A moment bootstrap for the Hubbard model on the rectangular lattice at n = 1

Spin-½ electrons move on an infinite two-dimensional lattice. The bond vectors, in the lattice basis, are of two types:
  α (chains): (1,0), with t = 1
  β (between chains): (0,1), with t = 0.3
Each site has four bonds.

  H = −Σ_bonds t T_ij + Σ_sites (U/2) q_i²,

with T_ij = Σ_σ (c†_iσ c_jσ + h.c.) and q_i = n_i − 1. Here U = 4. There is n = 1 electron per site, and e is the ground-state energy per site. Which families of operators raise the lower bound on e most?

Bounds on e are rounded outwards (lower ones down, upper ones up). Gaps and percentages come from the rounded bounds.

For any operators O_a, the matrix ⟨O_a† O_b⟩ is positive semidefinite. The expectation values (moments) of a ground state averaged over the symmetries of H, particle–hole included, obey this. So the least energy of all symmetric moments that do, and that have the given density, is a lower bound, which a sum of squares certifies. Sites are named by position, so 10 is the site at (1,0). The equation of motion
  [c↑(11), H] = −[c↑(01) + c↑(21)] − 0.3 [c↑(10) + c↑(12)] + 4(n↓(11) − ½) c↑(11)
suggests which O to try.

Positive density matrices on single bonds, kept throughout, give e ≥ −1.7857. At that optimum the amplitudes g = ⟨c†_i↑ c_j↑⟩ around a site have Σg² = 4 × 0.4667² ≈ 0.871, above Pauli's limit ⟨n↑⟩(1 − ⟨n↑⟩) = 0.500 × 0.500 ≈ 0.250. Operators are taken from windows: those of radius 0 to 2, counted in bonds, around the sites 00 10 20 30 hold 4, 14 and 28 sites. Taking as O every c_i and c†_i in the largest window gives −1.1259. That optimum has Σg² = 2 × 0.305² + 2 × 0.095² ≈ 0.204. The site is empty, spin up, spin down or doubly occupied with probabilities 0.052, 0.448, 0.448 and 0.052, for which Cauchy–Schwarz allows 0.448(√0.052 + √0.052)² ≈ 0.093, so no state has these moments. Adding b_iσ = (2n_i,−σ − 1)c_iσ gives −0.7131. With windows of radius 0, 1 and 2 this bound is −1.2488, −0.7262 and −0.7131.

Upper bounds come from trial states. Uncorrelated sites, filled at random so as to minimize just the on-site terms, have energy 0. A Hartree–Fock state in a doubled cell (local spins up to 0.38, hardly any net spin) gives e ≤ −0.4982. Separate strips holding 3/4 of the bonds, in matrix-product states of bond dimension 120, give e ≤ −0.5806. A gap is the distance from a lower bound to −0.5806, relative to the energy 0.5806 gained over the uncorrelated sites.

Each round now tries every remaining family and keeps the best. One-site operators fill the window of radius 2, and the others that of radius 1, which has 19 bonds. Here a pair i, j is a bond; l is two bonds from i; S is the spin. Adjoints and all spin components are included. The 4-site ρ is the density matrix of the sites 00 01 10 11. A ground state also has ⟨[H, O]⟩ = 0, which is tried for number-conserving O of low degree whose equation needs no new moments. Trials above a size limit were skipped. Each entry is the rise of the rounded lower bound, in percent of the distance 0.1325 from −0.7131 to the upper bound, and 0 stands for anything under 0.05.
family | new moments at first | round 1 | round 2 | round 3 | round 4 | round 5
{n_i, n_i², S_i, c†_i c_j} | 207 | 0 | 0.1 | 0 | 0.1 | 0.1
{c_i c_i, c_i c_j} | 77 | 0 | 0 | 0 | 0 | 0
q_i c_j | 103 | 11.3 | 0.5 | 0.5 | 0.5 | kept
S_i c_j | 138 | 36.9 | kept | kept | kept | kept
c†_i c_j c_j | 102 | 4.2 | 0.5 | 0.7 | 0.5 | not tried
S_i S_j | 69 | 0 | 0 | 0 | 0 | 0
S_i b_j | 138 | 22.3 | 11.1 | kept | kept | kept
S_i c_l | 317 | 14.0 | 8.1 | 8.2 | kept | kept
4-site ρ | 160 | 0 | 0.4 | 0.2 | 0.1 | 0.1
⟨[H, O]⟩ = 0 | 0 | no equations | no equations | no equations | no equations | no equations
Most of what q_i c_j offered in round 1 is also supplied by S_i c_j.

In the ladder each row adds to those above it. The last columns are some uncertified means at one optimum. Sums and limits use their unrounded values.
added | moments | largest matrix | seconds for this solve alone | lower bound | gap | q_i² | T_ij on α | T_ij on β | S_i·S_j on α | S_i·S_j on β | Σg² | its Cauchy–Schwarz limit
bonds only | 13 | 4 | <0.1 | −1.7857 | 208% | 0.321 | 1.867 | 1.867 | −0.510 | −0.510 | 0.871 | 0.218
c_i | 27 | 28 | <0.1 | −1.1259 | 94% | 0.104 | 1.220 | 0.378 | −0.672 | −0.343 | 0.204 | 0.093
b_i | 54 | 56 | <0.1 | −0.7131 | 23% | 0.186 | 1.019 | 0.217 | −0.475 | −0.230 | 0.136 | 0.151
S_i c_j | 192 | 94 | 0.2 | −0.6642 | 14% | 0.211 | 1.024 | 0.207 | −0.320 | −0.067 | 0.136 | 0.166
S_i b_j | 426 | 132 | 1 | −0.6495 | 12% | 0.219 | 1.026 | 0.209 | −0.325 | −0.065 | 0.137 | 0.171
S_i c_l | 1038 | 188 | 4 | −0.6387 | 10% | 0.218 | 1.018 | 0.190 | −0.331 | −0.031 | 0.134 | 0.171
q_i c_j | 1323 | 226 | 7 | −0.6381 | 9.9% | 0.218 | 1.018 | 0.190 | −0.331 | −0.031 | 0.134 | 0.171
{n_i, n_i², S_i, c†_i c_j} | 1508 | 226 | 8 | −0.6380 | 9.9% | 0.218 | 1.017 | 0.190 | −0.331 | −0.031 | 0.134 | 0.171
all the others at once | 2129 | 264 | 13 | −0.6355 | 9.5% | 0.221 | 1.017 | 0.199 | −0.323 | −0.030 | 0.134 | 0.172
A spin with four neighbours has Σ_j S_i·S_j ≥ −1.5. In the row 'b_i', a site holds a spin with probability 0.814, which allows −1.221, yet the sum is −1.411. The later rows respect this to 0.01.

From the bound −0.6380 after round 5, leaving out c_i costs 0.0935; b_i costs 0.0419; S_i b_j costs 0.0141; S_i c_l costs 0.0107; S_i c_j costs 0.0077; q_i c_j costs 0.0006; {n_i, n_i², S_i, c†_i c_j} costs 0.0001.

The gap 0.0549 of the best bound splits among the terms of H by the difference of their uncertified means:
term | coefficient per site | mean in the bound | in the best trial state | part of the gap
q_i² | 2 | 0.2208 | 0.2011 | −0.039
T_ij on α bonds | −1 | 1.0171 | 0.9633 | 0.054
T_ij on β bonds | −0.3 | 0.1995 | 0.0653 | 0.040

Result: −0.6355 ≤ e ≤ −0.5806, a gap of 9.5%. The best mean-field energy found, −0.4982, is too high by 0.0824 to 0.1373.